Ising model on the pyrochlore lattice: how to share the energy among clusters

The infinite pyrochlore lattice has sites (0,0,0), (1,1,0), (1,0,1), (0,1,1), repeated with periods (2,2,0), (2,0,2) and (0,2,2), with metric R² = x² + y² + z². Each site has a spin σ = ±1, and H = Σ J σᵢσⱼ − Σ h σᵢ, counting each pair once, with couplings labelled by symmetry class.

class | R² | example | pairs per site
1 | 2 | (0,0,0) to (1,1,0) | 3
3 | 8 | (0,0,0) to (−2,2,0), no site at its midpoint | 3
3′ | 8 | (0,0,0) to (2,2,0), a site at its midpoint | 3

Bound the ground-state energy per site, E₀, for (J₁, J₃, J₃′, h) = (4, 2, 1, 5), (10, 1, 2, 30) and (4, −1, 1, 4).

With spatial averages M = ⟨σ⟩ and C = ⟨σᵢσⱼ⟩, the energy per site is E = 3J₁C₁ + 3J₃C₃ + 3J₃′C₃′ − hM. If a cluster's energy ε averages to E over its symmetry images, then E₀ ≥ min ε. Equal shares divide each coefficient by the number of such terms in the cluster. Optimized shares, from a linear program, move weight between terms that are congruent under the lattice's symmetries. Consistent marginals also allow differences of congruent products that are not in H, which average to zero too. Every bound is checked exactly on all states. The clusters need not be nested, and a site's letter also stands for its value.

sites | cluster | terms in M, C₁, C₃, C₃′ | states up to symmetry
7 | a (0,0,0), b (1,1,0), c (2,2,0), d (1,0,1), e (0,1,1), f (2,0,2), g (0,2,2) | 7, 9, 3, 3 | 40
8 | a (0,0,0), b (1,1,0), c (2,2,0), d (3,3,0), e (2,0,2), f (3,1,2), g (0,2,2), k (1,3,2) | 8, 5, 6, 6 | 88
10 | a (0,−1,−1), b (−1,0,−1), c (−1,−1,0), d (0,0,0), e (1,1,0), f (2,2,0), g (1,0,1), k (0,1,1), l (2,0,2), m (0,2,2) | 10, 15, 3, 6 | 240
12 | a (2,0,−2), b (3,0,−1), c (2,1,−1), d (2,−2,0), e (3,−1,0), f (0,0,0), g (4,0,0), k (1,1,0), l (2,2,0), m (2,−1,1), o (1,0,1), p (2,0,2) | 12, 18, 9, 6 | 414

The 7-site cluster can be checked by hand. The table below lists its states up to symmetry, with their sums of the terms in M, C₁, C₃, C₃′, and their energies.
For (4, 2, 1, 5), equal shares for (M, C₁, C₃, C₃′) are (−5/7, 4/3, 2, 1), which gives ε₁ ≥ −176/21. Adding (5/28)(c + f + g) − (15/28)a − (73/84)(bc + df + eg) + (73/84)(bd + be + de), which averages to 0, gives ε₁′ ≥ −7.
For (10, 1, 2, 30), equal shares are (−30/7, 10/3, 1, 2), which gives ε₂ ≥ −419/21. Adding (16/7)(c + f + g) − (5/7)(b + d + e) − (33/7)a − (10/3)(bc + df + eg) + (5/3)(bd + be + de) + (5/3)(ab + ad + ae), which averages to 0, gives ε₂′ ≥ −15.
For (4, −1, 1, 4), equal shares are (−4/7, 4/3, −1, 1), which gives ε₃ ≥ −190/21. Adding (15/112)(c + f + g) + (25/448)(b + d + e) − (255/448)a + (11/48)(bc + df + eg) − (11/24)(bd + be + de) + (11/48)(ab + ad + ae) − (33/64)bde + (11/64)(abd + abe + ade), which averages to 0, gives ε₃′ ≥ −55/8.

abcdefg | sums of its terms | 21ε₁ | 42ε₁′ | 21ε₂ | ε₂′ | 21ε₃ | 8ε₃′
+++++++ | 7, 9, 3, 3 | 336 | 672 | 189 | 9 | 168 | 64
++++++− | 5, 7, −1, 1 | 100 | 258 | 61 | 5 | 178 | 62
+++++−− | 3, 5, −1, −1 | 32 | 180 | 17 | 5 | 104 | 28
++++−++ | 5, 1, 3, 3 | 142 | 211 | −191 | −11 | −32 | −3
++++−+− | 3, 3, −1, 1 | 18 | −125 | −39 | −15 | 90 | 45
++++−−+ | 3, −1, −1, 1 | −94 | −203 | −319 | −15 | −22 | −5
++++−−− | 1, 1, −1, −1 | −50 | −203 | −83 | −15 | 16 | 11
+++−−++ | 3, −3, 3, 3 | 60 | 120 | −291 | −11 | −120 | −53
+++−−+− | 1, −1, −1, 1 | −64 | −216 | −139 | −15 | 2 | −5
+++−−−− | −1, 1, −1, −1 | −20 | −216 | 97 | −15 | 40 | 11
++−++−− | 1, 3, 3, −3 | 132 | 438 | 57 | 9 | −54 | −38
++−+−−+ | 1, −3, −1, −1 | −162 | −281 | −363 | −15 | −96 | −39
++−+−−− | −1, −1, 3, −3 | 50 | 55 | −43 | −11 | −142 | −55
++−−−++ | 1, −5, −1, 1 | −176 | −294 | −419 | −15 | −110 | −55
++−−−+− | −1, −3, −1, −1 | −132 | −294 | −183 | −15 | −72 | −39
++−−−−− | −3, −1, 3, −3 | 80 | 42 | 137 | −11 | −118 | −55
+−+−−++ | 1, −3, 3, 3 | 90 | 399 | −111 | 9 | −96 | −53
+−+−−+− | −1, −1, −1, 1 | −34 | 63 | 41 | 5 | 26 | −5
+−+−−−− | −3, 1, −1, −1 | 10 | 63 | 277 | 5 | 64 | 11
+−−−−−− | −5, 3, 3, −3 | 222 | 399 | 597 | 9 | 18 | −5
−++++++ | 5, 3, 3, −3 | 72 | 189 | −303 | −15 | −102 | −49
−+++++− | 3, 1, −1, −1 | −80 | −57 | −263 | −11 | −8 | −19
−++++−− | 1, −1, −1, 1 | −64 | 33 | −139 | −3 | 2 | −21
−+++−++ | 3, −1, 3, −3 | −10 | −48 | −403 | −15 | −190 | −55
−+++−+− | 1, 1, −1, −1 | −50 | −216 | −83 | −11 | 16 | 25
−+++−−+ | 1, −3, −1, −1 | −162 | −294 | −363 | −11 | −96 | −25
−+++−−− | −1, −1, −1, 1 | −34 | −126 | 41 | −3 | 26 | 23
−++−−++ | 1, −1, 3, −3 | 20 | 85 | −223 | 5 | −166 | −55
−++−−+− | −1, 1, −1, −1 | −20 | −83 | 97 | 9 | 40 | 25
−++−−−− | −3, 3, −1, 1 | 108 | 85 | 501 | 17 | 162 | 73
−+−++−− | −1, −3, 3, 3 | 120 | 459 | 69 | 9 | −72 | −55
−+−+−−+ | −1, −5, −1, 1 | −146 | −204 | −239 | −3 | −86 | −27
−+−+−−− | −3, −3, 3, 3 | 150 | 300 | 249 | 9 | −48 | −11
−+−−−++ | −1, −3, −1, −1 | −132 | −161 | −183 | 9 | −72 | −25
−+−−−+− | −3, −1, −1, 1 | −4 | 7 | 221 | 17 | 50 | 23
−+−−−−− | −5, 1, 3, 3 | 292 | 511 | 709 | 29 | 88 | 39
−−+−−++ | −1, 3, 3, −3 | 162 | 588 | 237 | 45 | −30 | −16
−−+−−+− | −3, 5, −1, −1 | 122 | 420 | 557 | 49 | 176 | 64
−−+−−−− | −5, 7, −1, 1 | 250 | 588 | 961 | 57 | 298 | 112
−−−−−−− | −7, 9, 3, 3 | 546 | 1092 | 1449 | 69 | 336 | 128

For (4, 2, 1, 5), take σ = −1 only where 2x + y ≡ 0, 3 mod 4 (8-site cell). Its moments (M, C₁, C₃, C₃′) are (0, −1/3, −1/3, −1/3), so E₀ ≤ −7. The table gives a lowest state of each cluster under equal shares, and its lower bounds. Gaps, in brackets, are relative to the ordering energy (a uniformly random configuration’s energy minus this one’s), 7. An entry “same” repeats the bound to its left.

sites | lowest state | equal | optimized | marginals
7 | ++−−−++ | −176/21 (20%) | −7 | same
8 | +−+−−+−+ | −15 (114%) | −85/9 (35%) | −37/4 (32%)
10 | ++−++−−−++ | −8 (14%) | −7 | same
12 | ++−+−−−+++−+ | −55/6 (31%) | −38/5 (8.6%) | −68/9 (7.9%)

So E₀ = −7. On 7 sites equal shares pick ++−−−++, which, averaged over the cluster's symmetries, gives ⟨bd⟩ = −1/3 but ⟨bc⟩ = −1, although these are congruent. On 8 sites optimized shares still allow ++−++++− (4/9), +−+−+−−+ (2/9), +−+−−+−+ (1/9) and −++−+−−+ (2/9), which give ⟨ace⟩ = −2/9 but ⟨aeg⟩ = 2/9.

For (10, 1, 2, 30), take σ = −1 only at (0,0,0), (3,2,1), (1,3,2), (2,1,3), with periods (4,0,0), (0,4,0), (0,0,4) (16-site cell). Its moments are (1/2, 0, 0, 0), so E₀ ≤ −15. Gaps, in brackets, are relative to the ordering energy, 15.

sites | lowest state | equal | optimized | marginals
7 | ++−−−++ | −419/21 (33%) | −15 | same
8 | +−+−−+−+ | −33 (120%) | −71/3 (58%) | −47/2 (57%)
10 | +++−+++−++ | −19 (27%) | −15 | same
12 | ++−++−−++−++ | −65/3 (44%) | −19 (27%) | same

So E₀ = −15. On 7 sites equal shares pick ++−−−++, which gives ⟨ab⟩ = −1/3 but ⟨bc⟩ = −1.

For (4, −1, 1, 4), take σ = −1 only at (0,0,0), (−2,2,0), (3,3,0), (1,0,1), (0,1,1), (3,2,1), (2,3,1), (0,−2,2), (1,−1,2), (−2,0,2), (−1,1,2), (0,−1,3), (−1,0,3), (2,1,3), (1,2,3), (1,1,4), with periods (4,4,0), (4,0,4), (0,4,4) (32-site cell). Its moments are (0, 0, 1, −1), so E₀ ≤ −6. Gaps, in brackets, are relative to the ordering energy, 6.

sites | lowest state | equal | optimized | marginals
7 | −+++−++ | −190/21 (51%) | −52/7 (24%) | −55/8 (15%)
8 | +−+−+−+− | −12 (100%) | same | same
10 | ++−−++−−++ | −46/5 (53%) | −52/7 (24%) | −46/7 (9.5%)
12 | ++++−+−−−++− | −8 (33%) | −52/7 (24%) | −76/11 (15%)

So −46/7 ≤ E₀ ≤ −6. On 7 sites optimized shares still allow ++−+−−− (3/7), +−+−−++ (1/7) and −+++−++ (3/7), which give ⟨abd⟩ = 1/7 but ⟨bde⟩ = −1.

The linear programs for the two largest clusters took 0.1 s on 10 sites and 0.1 s on 12 sites.